Is Seidl's plan optimal for two electrons with a softened Coulomb repulsion?

On a continuous line, the unit cells from x = 0 to 11 have constant densities ρ = A 0.05, B 0.05, C 0.05, D 0.05, E 0.05, F 0.1, G 0.15, H 0.2, J 0.3, K 0.5, L 0.5. Pairs at distance d repel with w = 1/√(d² + 12.25). V is the least mean repulsion of any plan, a joint distribution of the 2 positions with density ρ.

Bounds on V are rounded outwards (lower ones down, upper ones up), and percentages come from the printed numbers. Numbers after “at least” are rounded down, and those after “within” up, as is the constant κ.

With ∫xρ = 16.2 and ∫x²ρ ≈ 144.77, the mean d² of a pair is at most 2(144.77 − 262.44/2) = 27.1, which would need a fixed centre of mass. As w is falling and convex in d², V ≥ 0.159.

The running totals of ρ are 0.05, 0.1, 0.15, 0.2, 0.25, 0.35, 0.5, 0.7, 1, 1.5, 2. Seidl's plan puts particles where they reach t and t + 1, for t uniform in (0, 1), moving linearly through
t | positions | repulsion, at the unrounded positions
0 | 0, 9 | 0.104
0.05 | 1, 9.1 | 0.113
0.1 | 2, 9.2 | 0.125
0.15 | 3, 9.3 | 0.139
0.2 | 4, 9.4 | 0.155
0.25 | 5, 9.5 | 0.175
0.35 | 6, 9.7 | 0.196
0.5 | 7, 10 | 0.217
0.7 | 8, 10.4 | 0.236
1 | 9, 11 | 0.248
Integrating over t gives V ≤ 0.2008890. The plan would be optimal if w were convex in d, but w is concave below d ≈ 2.47. The tangent at d = 4.46 stays under w down to 0, and using it on that stretch makes w convex and gives V ≥ 0.1959967. The two differ because neighbours come within 2.00.

A plan on cell centres becomes a continuous one, with the same distances, when all particles slide together across their cells. This one gives V ≤ 0.2016:
probability | cells | d | repulsion, rounded
0.05 | AK | 9 | 0.1036
0.05 | BK | 8 | 0.1145
0.05 | CK | 7 | 0.1278
0.05 | DK | 6 | 0.1440
0.05 | EK | 5 | 0.1638
0.1 | FK | 4 | 0.1881
0.15 | GL | 4 | 0.1881
0.2 | HL | 3 | 0.2169
0.15 | JK | 1 | 0.2747
0.15 | JL | 2 | 0.2481

For a lower bound, take any plan and round each coordinate up or down at random, independently and without bias, to a mesh of spacing h. That adds a variance of h²/6 on average, so if w″ ≤ κ the repulsion rises by at most κh²/6 for each pair. Here w″ peaks at d² = 18.375, and κ = 0.00473 suffices. Whatever the plan, each cell's weight goes equally to its ends, giving node occupations m. So for any potential u on the nodes, the rounded plan costs at least the mesh bound, Σmu + min(repulsion − Σu), minimized over all their configurations. For h = 1, with an optimal u rounded:
x = 0, 1, 2, 3, 4, 5, 6, 7, 8, 9, 10, 11: m = 0.025, 0.05, 0.05, 0.05, 0.05, 0.075, 0.125, 0.175, 0.25, 0.4, 0.5, 0.25; u = 0, 0.011, 0.0242, 0.0375, 0.0537, 0.0735, 0.0978, 0.1266, 0.1578, 0.1822, 0.1689, 0.1378
Rounded down, Σmu is 0.27744 and the minimum is −0.07869, with particles at 9 and 9.

Finer meshes, with upper bounds from sliding plans across cells of side h (the best of which stands for V in gap/V), give
h | nodes | mesh bound | κh²/6, rounded up | V ≥ | V ≤ | gap/V | time
1 | 12 | 0.1987 | 0.0008 | 0.1979 | 0.2016 | 1.8% | 0.01 s
1/2 | 23 | 0.19976 | 0.00020 | 0.19956 | 0.20042 | 0.43% | <0.01 s
1/4 | 45 | 0.199967 | 0.000050 | 0.199917 | 0.200127 | 0.10% | 0.01 s
1/8 | 89 | 0.200015 | 0.000013 | 0.200002 | 0.200056 | 0.027% | 0.03 s
1/16 | 177 | 0.2000254 | 0.0000031 | 0.2000223 | 0.2000364 | 0.0070% | 0.06 s
1/32 | 353 | 0.2000285 | 0.0000008 | 0.2000277 | 0.2000315 | 0.0019% | 0.2 s

In the finest mesh plan, particles come as close as 0.031, and the centre of mass has variance 2.0, against 2.2 in Seidl's. A particle's mean distance to its nearest neighbour, by its cell, is (uncertified)
cell | A | B | C | D | E | F | G | H | J | K | L
Seidl's plan | 8.55 | 7.65 | 6.75 | 5.85 | 4.95 | 4.10 | 3.35 | 2.70 | 2.20 | 5.20 | 2.40
mesh plan | 8.70 | 7.80 | 6.91 | 6.03 | 5.17 | 4.36 | 3.64 | 3.01 | 1.62 | 4.57 | 3.03

The best of these bounds are 0.2000277 ≤ V ≤ 0.2000315, so Seidl's plan is too high by at least 0.42%. Changing the range in w = 1/√(d² + s), and taking the better of the mesh h = 1/16 and the bounds from Seidl's plan:
s | V ≥ | V ≤ | Seidl's plan | which is
1 | 0.2988 | 0.2989 | 0.2989 | optimal, as the tangent at d = 1.28 leaves w unchanged at all its distances
4 | 0.257622 | 0.257638 | 0.257638 | within 0.0063%, but not proved optimal
30.25 | 0.14836 | 0.14838 | 0.15011 | too high by at least 1.1%
110.25 | 0.08790 | 0.08791 | 0.08891 | too high by at least 1.1%